Five strictly correlated electrons in a harmonic wire

On a continuous line, ρ is the density of oscillator levels of unit length, occupied by 2 in n = 0, 2 in n = 2 and 1 in n = 3. Pairs at distance d repel with w = 1/(d + 1). V is the least mean repulsion of any plan, a joint distribution of the five positions with density ρ.

Bounds on the repulsion are rounded outwards (lower ones down, upper ones up), but the terms of a sum to the nearest. Gaps come from the printed numbers.

Let N(x) be the mean number to the left of x. For falling, convex w, Seidl's plan is optimal (Colombo, De Pascale and Di Marino): draw t uniformly from (0, 1), and put the electrons where N(x) = t, t + 1, t + 2, t + 3 and t + 4. It keeps the count in every interval as steady as whole numbers allow. Here the electrons' territories meet at x = −1.39, −0.31, 0.31 and 1.39.

To bound its energy, cut t into K equal slices. Since w is convex, a pair's mean repulsion in a slice is at least w at its mean distance (Jensen), and at most the chord of w there, drawn across all distances that the positions' ranges allow (w at the least, if they are unbounded). For K = 5, with the chords from unrounded positions:
t | ranges of the positions | mean positions | repulsion ≥ | ≤
0 to 0.2 | −∞ to −2.29, −1.39 to −1.13, −0.31 to −0.18, 0.31 to 0.45, 1.39 to 1.60 | −2.5837, −1.2656, −0.2430, 0.3779, 1.4974 | 0.43139 + 0.29934 + 0.25242 + 0.19681 + 0.49441 + 0.37829 + 0.26575 + 0.61694 + 0.36491 + 0.47181 ≥ 3.772 | 3.961
0.2 to 0.4 | −2.29 to −2.01, −1.13 to −0.85, −0.18 to −0.06, 0.45 to 0.62, 1.60 to 1.80 | −2.143, −0.990, −0.119, 0.534, 1.701 | 0.4645 + 0.3307 + 0.2720 + 0.2064 + 0.5345 + 0.3962 + 0.2709 + 0.6050 + 0.3546 + 0.4615 ≥ 3.896 | 3.928
0.4 to 0.6 | −2.01 to −1.80, −0.85 to −0.62, −0.06 to 0.06, 0.62 to 0.85, 1.80 to 2.01 | −1.904, −0.731, 0.000, 0.731, 1.904 | 0.46019 + 0.34435 + 0.27510 + 0.20799 + 0.57770 + 0.40617 + 0.27510 + 0.57770 + 0.34435 + 0.46019 ≥ 3.928 | 3.958
0.6 to 0.8 | −1.80 to −1.60, −0.62 to −0.45, 0.06 to 0.18, 0.85 to 1.13, 2.01 to 2.29 | −1.701, −0.534, 0.119, 0.990, 2.143 | 0.4615 + 0.3546 + 0.2709 + 0.2064 + 0.6050 + 0.3962 + 0.2720 + 0.5345 + 0.3307 + 0.4645 ≥ 3.896 | 3.928
0.8 to 1 | −1.60 to −1.39, −0.45 to −0.31, 0.18 to 0.31, 1.13 to 1.39, 2.29 to ∞ | −1.4974, −0.3779, 0.2430, 1.2656, 2.5837 | 0.47181 + 0.36491 + 0.26575 + 0.19681 + 0.61694 + 0.37829 + 0.25242 + 0.49441 + 0.29934 + 0.43139 ≥ 3.772 | 3.961

Averaging over the slices, with the last upper bound standing for V in gap/V:
K | V ≥ | V ≤ | gap/V | time
1 | 3.84 | 5.86 | 52% | 0.03 s
2 | 3.84 | 4.33 | 13% | 0.04 s
5 | 3.8528 | 3.9472 | 2.4% | 0.07 s
20 | 3.8549 | 3.8657 | 0.28% | 0.3 s
100 | 3.85529 | 3.85650 | 0.031% | 1 s
500 | 3.855340 | 3.855508 | 0.0044% | 6 s

The dual certificate is the Kantorovich potential u, whose slope at x is the leftward force from the other electrons when one is at x. With u(−∞) = 0, uncertified and from unrounded positions:
x | ρ | N(x) | the others | u′ | u
−3 | 0.067 | 0.015 | −1.4, −0.3, 0.3, 1.4 | 0.31 | 1.07
−2.5 | 0.35 | 0.106 | −1.3, −0.2, 0.4, 1.5 | 0.40 | 1.25
−2 | 0.87 | 0.411 | −0.8, −0.1, 0.6, 1.8 | 0.45 | 1.46
−1.5 | 0.95 | 0.899 | −0.4, 0.2, 1.3, 2.5 | 0.47 | 1.69
−1 | 0.69 | 1.293 | −2.1, −0.1, 0.5, 1.7 | 0.30 | 1.85
−0.5 | 1.2 | 1.739 | −1.7, 0.1, 1.0, 2.2 | 0.38 | 2.03
0 | 1.7 | 2.500 | −1.9, −0.7, 0.7, 1.9 | 0.00 | 2.13
0.5 | 1.2 | 3.261 | −2.2, −1.0, −0.1, 1.7 | −0.38 | 2.03
1 | 0.69 | 3.707 | −1.7, −0.5, 0.1, 2.1 | −0.30 | 1.85
1.5 | 0.95 | 4.101 | −2.5, −1.3, −0.2, 0.4 | −0.47 | 1.69
2 | 0.87 | 4.589 | −1.8, −0.6, 0.1, 0.8 | −0.45 | 1.46
2.5 | 0.35 | 4.894 | −1.5, −0.4, 0.2, 1.3 | −0.40 | 1.25
3 | 0.067 | 4.985 | −1.4, −0.3, 0.3, 1.4 | −0.31 | 1.07